Quantum Max Cut on a graph with 7 vertices and 12 edges

On 7 qubits, hᵢⱼ = (1 − SWAPᵢⱼ)/2 projects on a singlet. Bound the top eigenvalue λ of Σ hᵢⱼ over the 12 edges 1–2, 1–3, 1–5, 2–3, 2–4, 3–4, 4–5, 4–6, 4–7, 5–6, 5–7, 6–7.

Bounds are rounded outwards (lower ones down, upper ones up). Percentages come from the printed bounds, and the share of λ that the matching achieves is rounded down.

Any state's score bounds λ from below. A maximum cut, {1,4,7} | {2,3,5,6}, misses 2–3, 4–7, 5–6, and scores 9/2 as a product state. Singlets on the matching 1–3, 4–7, 5–6 leave 1/4 on the other edges, and score 3 + 9/4 = 5.25.

From above, a star of d edges has Σh ≤ (d+1)/2, so the positive parts of 2⟨h⟩ − 1 form a fractional matching. Its dual, yᵢ + yⱼ ≥ 1 with y = 1/2 on every vertex, gives λ ≤ (12 + 3.5)/2 = 7.75.

Squares of Hermitian operators are nonnegative, and expand by h² = h and {hᵢⱼ, hᵢₖ} = (hᵢⱼ + hᵢₖ − hⱼₖ)/2.
  (2 − (h₁₂ + h₁₃ + h₁₅))² = 4 − 2(h₁₂ + h₁₃ + h₁₅) − 0.5(h₂₃ + h₂₅ + h₃₅), weight 31
  (4 − (h₂₄ + h₃₄) − 2(h₄₅ + h₄₆ + h₄₇))² = 16 − 3.5(h₂₄ + h₃₄) − 6(h₄₅ + h₄₆ + h₄₇) − 0.5h₂₃ − (h₂₅ + h₂₆ + h₂₇ + h₃₅ + h₃₆ + h₃₇) − 2(h₅₆ + h₅₇ + h₆₇), weight 9
  (7 − 2h₁₅ − 4(h₄₅ + h₅₆ + h₅₇))² = 49 − 12h₁₅ − 20(h₄₅ + h₅₆ + h₅₇) − 4(h₁₄ + h₁₆ + h₁₇) − 8(h₄₆ + h₄₇ + h₆₇), weight 1
  (3 − 2(h₁₂ + h₁₃ + h₂₃))² = 9 − 6(h₁₂ + h₁₃ + h₂₃), weight 2
  (3 − 2(h₂₃ + h₂₄ + h₃₄))² = 9 − 6(h₂₃ + h₂₄ + h₃₄), weight 7
  (3 − 2(h₄₆ + h₄₇ + h₆₇))² = 9 − 6(h₄₆ + h₄₇ + h₆₇), weight 2
  (3 − 2(h₅₆ + h₅₇ + h₆₇))² = 9 − 6(h₅₆ + h₅₇ + h₆₇), weight 6
The weighted sum is ≥ 0, with constant 31×4 + 9×16 + 49 + 2×9 + 7×9 + 2×9 + 6×9 = 470. Dropping non-edges, each coefficient of −h should reach 74:
  1–2, 1–3: 31×2 + 2×6 = 74
  1–5: 31×2 + 12 = 74
  2–3: 31×0.5 + 9×0.5 + 2×6 + 7×6 = 74
  2–4, 3–4: 9×3.5 + 7×6 = 73.5, short by 0.5 each
  4–5: 9×6 + 20 = 74
  4–6, 4–7: 9×6 + 8 + 2×6 = 74
  5–6, 5–7: 9×2 + 20 + 6×6 = 74
  6–7: 9×2 + 8 + 2×6 + 6×6 = 74
Since h ≤ 1, λ ≤ (470 + 1)/74 < 6.3649.

Diagonalization certifies 5.99999 ≤ λ ≤ 6.00001. Measured from the lower end, the stars are 29% off and these squares 6.1%. At level k of a hierarchy, a semidefinite program finds the best sum of squares of degree-k polynomials in Paulis or swaps:
  Pauli level 1 (12 moments): λ ≤ 7.5001, 25% off
  swap level 1 (53 moments): λ ≤ 6.0349, 0.58% off
  Pauli level 2 (53 moments): λ ≤ 6.00001, <0.001% off
  swap level 2 (89 moments, 0.6 s): λ ≤ 6.00001, <0.001% off

Uncertified ⟨h⟩ at swap level 1 (in brackets, the top eigenstate), for one edge of each symmetry class: 0.60 (0.67) on 1–2, 0.71 (0.67) on 1–5, 0.19 (0.00) on 2–3, 0.61 (0.67) on 2–4, 0.59 (0.67) on 4–5, 0.31 (0.25) on 4–6, 0.34 (0.25) on 5–6, 0.83 (1.00) on 6–7. The relaxation puts 4.072 on the 10 pairs within {1…5}, where a total spin ≥ 1/2 allows (5 − 1)(5 + 3)/8 = 4. That constraint alone gives 6.0229, closing 34% of the gap.

Total spin 7/2 scores 0. For each lower total spin S, the top eigenvalue, and its bound from swap level 1 with ⟨hS²⟩ = S(S+1)⟨h⟩ imposed:
  S = 5/2, irrep [6,1], dimension 7 − 1 = 6: x/2 ≈ 3.162, where x³ − 11x² + 34x − 28 = 0; bound 3.162
  S = 3/2, irrep [5,2], dimension 21 − 7 = 14: x/2 ≈ 5.118, where x² − 16x + 59 = 0; bound 5.149
  S = 1/2, irrep [4,3], dimension 35 − 21 = 14: 6; bound 6.008
Only S = 1/2 has a bound reaching λ.

By the printed squares alone, the matching achieves 5.25/6.3649 ≥ 82.4% of λ.